Density-matrix bounds for H₂NBH as the B–N bond stretches, (7e, 7o)

The model geometry is planar Cs, with these bond lengths in Å: B–N 1.38; B–H1 1.20; N–H2 1.01; N–H3 1.01. Angles: H2–N–B 123°, H3–N–B 123°, H1–B–N 124°. Dihedral: H2–N–B–H1 0°. From there B–N is set to r = 1.2, 1.38, 1.7, 2, 2.3, 2.8 and 3.5 Å, the pieces moving rigidly. At each point H is the Coulomb Hamiltonian of 7 electrons in the 7 natural orbitals of a ²A′ CASSCF/def2-SVP solution, with 4 inner orbitals (4 a′) kept full. The orbitals are instead those of ²A″ at 3.5 Å. This finite model is defined by its integrals in double precision, and its lower bounds say nothing about the continuum.

Orbitals at 1.38 Å (Cs labels; main atomic weights):
1 (a′): σ(B–N); N 2p 39%, N 2s 25%, B 2p 22%
2 (a′): σ(N–H2); N 2p 56%, H2 1s 34%
3 (a″): π(B–N); N 2p 81%, B 2p 18%
4 (a′): on B; B 2p 70%, B 2s 25%
5 (a″): π*(B–N); B 2p 53%, N 2p 16%, non-valence 31%
6 (a′): σ*(N–H2); H2 1s 56%, N 2p 25%
7 (a′): σ*(B–N); B 2p 36%, B 2s 22%, N 2p 18%, non-valence 10%

E(r) is H's lowest doublet eigenvalue, in millihartree (mEh) from −80.791 hartree. The correlation energy will mean its depth below Φ, the high-spin determinant of these orbitals with most weight in that state. How do the lower bounds hold up along this path, and what do they prove about its shape?

Energy bounds are rounded outwards (lower ones down, upper ones up). The gaps and percentages that follow come from the printed numbers.

⟨H⟩ is linear in the one- and two-electron density matrices (the moments), so its minimum under conditions that every state obeys is a lower bound, here certified in interval arithmetic. The minimizing moments are called the optimum. With annihilators a, occupations n = a†a and their total N, ⟨B†B⟩ ≥ 0 for any linear combination B of monomials aa (D), a†a† (Q) or a†a (G). For aaa (T1) or a†aa (T2), the three-electron terms cancel in ⟨B†B + BB†⟩ ≥ 0. With S_z = S = 1/2, the sum rules are ⟨X(N↑ − 4)⟩ = ⟨X(N↓ − 3)⟩ = ⟨XS₊⟩ = 0 for X = 1 or a†a.

Full CI gives the trial state Ψ, which is numerically exact, so the gaps below are the lower bounds' own slack.
r | state | natural occupations | weight of Φ | correlation energy | E ≤
1.2 Å | ²A′ | 1.99 1.98 1.98 1.00 0.02 0.02 0.01 | 0.97 | 68.5 | −28.826
1.38 Å | ²A′ | 1.98 1.98 1.97 1.00 0.03 0.02 0.02 | 0.97 | 74.8 | −75.091
1.7 Å | ²A′ | 1.98 1.97 1.97 1.00 0.03 0.03 0.02 | 0.96 | 85.0 | −32.038
2 Å | ²A′ | 1.98 1.96 1.95 1.00 0.05 0.04 0.02 | 0.95 | 92.7 | 37.779
2.3 Å | ²A′ | 1.98 1.96 1.93 1.00 0.07 0.03 0.02 | 0.94 | 98.6 | 100.590
2.8 Å | ²A′ | 1.98 1.98 1.81 1.01 0.19 0.02 0.02 | 0.85 | 118 | 170.251
3.5 Å | ²A″ | 2.00 1.98 1.90 1.00 0.10 0.02 0.00 | 0.94 | 51.4 | 133.257

Lower bounds, with each gap as a share of the correlation energy:
r | DQ | DQG | DQG+T1 | DQG+T1+T2
1.2 Å | −306 (405%) | −32.09 (4.8%) | −29.835 (1.5%) | −28.954 (0.19%)
1.38 Å | −392 (424%) | −78.92 (5.1%) | −76.325 (1.6%) | −75.270 (0.24%)
1.7 Å | −438 (478%) | −36.59 (5.4%) | −33.702 (2.0%) | −32.337 (0.35%)
2 Å | −453 (529%) | 32.49 (5.7%) | 35.68 (2.3%) | 37.379 (0.43%)
2.3 Å | −447 (555%) | 94.48 (6.2%) | 98.16 (2.5%) | 100.157 (0.44%)
2.8 Å | −378 (465%) | 159.04 (9.5%) | 165.96 (3.6%) | 169.958 (0.25%)
3.5 Å | −128 (508%) | 129.42 (7.5%) | 132.636 (1.2%) | 133.249 (0.016%)
mean seconds | 0.3 | 0.6 | 1.0 | 7.3

Next is the DQG optimum, uncertified. An eigenvalue is the least value of a condition's mean square over B with coefficients of norm 1 (– if above −10⁻⁵). At 2.8 Å another doublet is so close that the optimum may resemble a mixture of states.
r | DQG gap | largest difference from Ψ's occupations | T1 eigenvalue | T2 eigenvalue | gap closed by T1
1.2 Å | 3.264 | 0.0028 | −0.0024 | −0.0032 | 69%
1.38 Å | 3.829 | 0.0032 | −0.0032 | −0.0041 | 68%
1.7 Å | 4.552 | 0.0038 | −0.0043 | −0.0055 | 63%
2 Å | 5.289 | 0.0057 | −0.0052 | −0.0066 | 60%
2.3 Å | 6.11 | 0.0098 | −0.0064 | −0.0074 | 60%
2.8 Å | 11.211 | 0.50 | −0.018 | −0.020 | 62%
3.5 Å | 3.837 | 0.0059 | −0.0030 | −0.0054 | 84%

At 1.38 Å, Ψ has the leading weights |2221000⟩ 0.967, |2201200⟩ 0.0077, |2021020⟩ 0.0060 (digits are occupations of that point's natural orbitals, in order). The DQG optimum violates T1, for example on orbitals 1 [σ(B–N)], 2 [σ(N–H2)], 6 [σ*(N–H2)] and 7 [σ*(B–N)]. Take B₁ = a₆↑a₂↓a₁↓ and B₂ = a₇↓a₁↓a₁↑ (braces are anticommutators).
rounded mean of | Ψ | DQG
{B₁†, B₁} = n₁↓n₂↓n₆↑ + (1−n₁↓)(1−n₂↓)(1−n₆↑) = 1 − n₁↓ − n₂↓ − n₆↑ + n₁↓n₂↓ + n₁↓n₆↑ + n₂↓n₆↑ | 0.00274 | 0.00258
{B₂†, B₂} = n₁↑n₁↓n₇↓ + (1−n₁↑)(1−n₁↓)(1−n₇↓) | 0.00104 | 0.00055
{B₁†, B₂} = −[n₁↓ + (1−n₁↓)]a†₂↓a†₆↑a₇↓a₁↑ = −a†₂↓a†₆↑a₇↓a₁↑ | −0.00044 | −0.00196
In the last column the cross term's size exceeds the Cauchy–Schwarz limit √(0.00258×0.00055) = 0.00119. For B = B₁ + B₂, ⟨B†B + BB†⟩ = 0.00258 + 0.00055 − 2×0.00196 = −0.00079, against 0.00290 in Ψ. Alone, this 2×2 block gains next to nothing.

That optimum also violates T2, for example on orbitals 1 [σ(B–N)], 2 [σ(N–H2)], 6 [σ*(N–H2)] and 7 [σ*(B–N)]. Take B₁ = a†₆↑a₇↓a₆↓ and B₂ = a†₁↑a₆↓a₂↓.
rounded mean of | Ψ | DQG
{B₁†, B₁} = (1−n₆↑)n₆↓n₇↓ + n₆↑(1−n₆↓)(1−n₇↓) = n₆↑ − n₆↑n₆↓ − n₆↑n₇↓ + n₆↓n₇↓ | 0.00296 | 0.00258
{B₂†, B₂} = (1−n₁↑)n₂↓n₆↓ + n₁↑(1−n₂↓)(1−n₆↓) | 0.00127 | 0.00069
{B₁†, B₂} = −[n₆↓ + (1−n₆↓)]a†₁↑a†₇↓a₆↑a₂↓ = −a†₁↑a†₇↓a₆↑a₂↓ | −0.00044 | −0.00196
In the last column the cross term's size exceeds the Cauchy–Schwarz limit √(0.00258×0.00069) = 0.00133. For B = B₁ + B₂, ⟨B†B + BB†⟩ = 0.00258 + 0.00069 − 2×0.00196 = −0.00065, against 0.00335 in Ψ. Alone, this 2×2 block gains next to nothing.

At 2.8 Å, where the DQG gap is largest in mEh, Ψ has the leading weights |2221000⟩ 0.852, |2211100⟩ 0.048, |2201200⟩ 0.044. The DQG optimum violates T1, for example on orbitals 3 [σ(B–N)] and 5 [σ*(B–N)]. Take B₁ = a₅↓a₃↓a₃↑ and B₂ = a₅↓a₅↑a₃↓.
rounded mean of | Ψ | DQG
{B₁†, B₁} = n₃↑n₃↓n₅↓ + (1−n₃↑)(1−n₃↓)(1−n₅↓) = 1 − n₃↑ − n₃↓ − n₅↓ + n₃↑n₃↓ + n₃↑n₅↓ + n₃↓n₅↓ | 0.020 | 0.049
{B₂†, B₂} = n₃↓n₅↑n₅↓ + (1−n₃↓)(1−n₅↑)(1−n₅↓) | 0.004 | 0.000
{B₁†, B₂} = −[n₃↓n₅↓ − (1−n₃↓)(1−n₅↓)]a†₃↑a₅↑ = (1 − n₃↓ − n₅↓)a†₃↑a₅↑ | 0.007 | 0.021
In the last column B₂ has a mean square of about zero, which by Cauchy–Schwarz leaves no room for such a cross term. For B = B₁ − 2B₂, ⟨B†B + BB†⟩ = 0.049 + 4×0.000 − 4×0.021 = −0.035, against 0.008 in Ψ. Alone, this 2×2 block gives E ≥ 159.29, closing 2.2% of the gap.

That optimum also violates T2, for example on orbitals 1 [N 2pπ], 5 [σ*(B–N)] and 7 [outer N p]. For B = a†₅↓a₇↑a₁↑, {B†, B} = n₁↑(1−n₅↓)n₇↑ + (1−n₁↑)n₅↓(1−n₇↑) = n₅↓ − n₁↑n₅↓ + n₁↑n₇↑ − n₅↓n₇↑ has the mean 0.001 in Ψ, but −0.005 in that optimum. Alone, this inequality gives E ≥ 159.21, closing 1.5% of the gap.

At 3.5 Å, Ψ has the leading weights |2221000⟩ 0.938, |2201200⟩ 0.048, |2021020⟩ 0.0081. The DQG optimum violates T1, for example on orbitals 1 [on N], 3 [on B] and 5 [B 2p]. Take B₁ = a₃↓a₃↑a₁↓ and B₂ = a₅↓a₅↑a₁↓.
rounded mean of | Ψ | DQG
{B₁†, B₁} = n₁↓n₃↑n₃↓ + (1−n₁↓)(1−n₃↑)(1−n₃↓) = 1 − n₁↓ − n₃↑ − n₃↓ + n₁↓n₃↑ + n₁↓n₃↓ + n₃↑n₃↓ | 0.9491 | 0.9458
{B₂†, B₂} = n₁↓n₅↑n₅↓ + (1−n₁↓)(1−n₅↑)(1−n₅↓) | 0.0508 | 0.0471
{B₁†, B₂} = [n₁↓ + (1−n₁↓)]a†₃↑a†₃↓a₅↓a₅↑ = a†₃↑a†₃↓a₅↓a₅↑ | −0.2147 | −0.2135
In the last column the cross term's size exceeds the Cauchy–Schwarz limit √(0.9458×0.0471) = 0.2111. For B = 2B₁ + 9B₂, ⟨B†B + BB†⟩ = 4×0.9458 + 81×0.0471 − 36×0.2135 = −0.0877, against 0.1820 in Ψ. Alone, this 2×2 block gains next to nothing.

One point's lower bound and another's upper bound enclose E(3.5 Å) − E(1.38 Å), which the trial energies put at 208.348.
conditions | at least | at most | width over that
DQG | 129.42 − (−75.091) = 204.511 | 133.257 − (−78.92) = 212.177 | 3.7%
DQG+T1 | 132.636 − (−75.091) = 207.727 | 133.257 − (−76.325) = 209.582 | 0.89%
DQG+T1+T2 | 133.249 − (−75.091) = 208.34 | 133.257 − (−75.270) = 208.527 | 0.090%
DQG proves that 1.38 Å is the lowest of these points in this orbital space, whereas DQ cannot rule out 1.2 Å, 1.7 Å, 2 Å, 2.3 Å, 2.8 Å or 3.5 Å.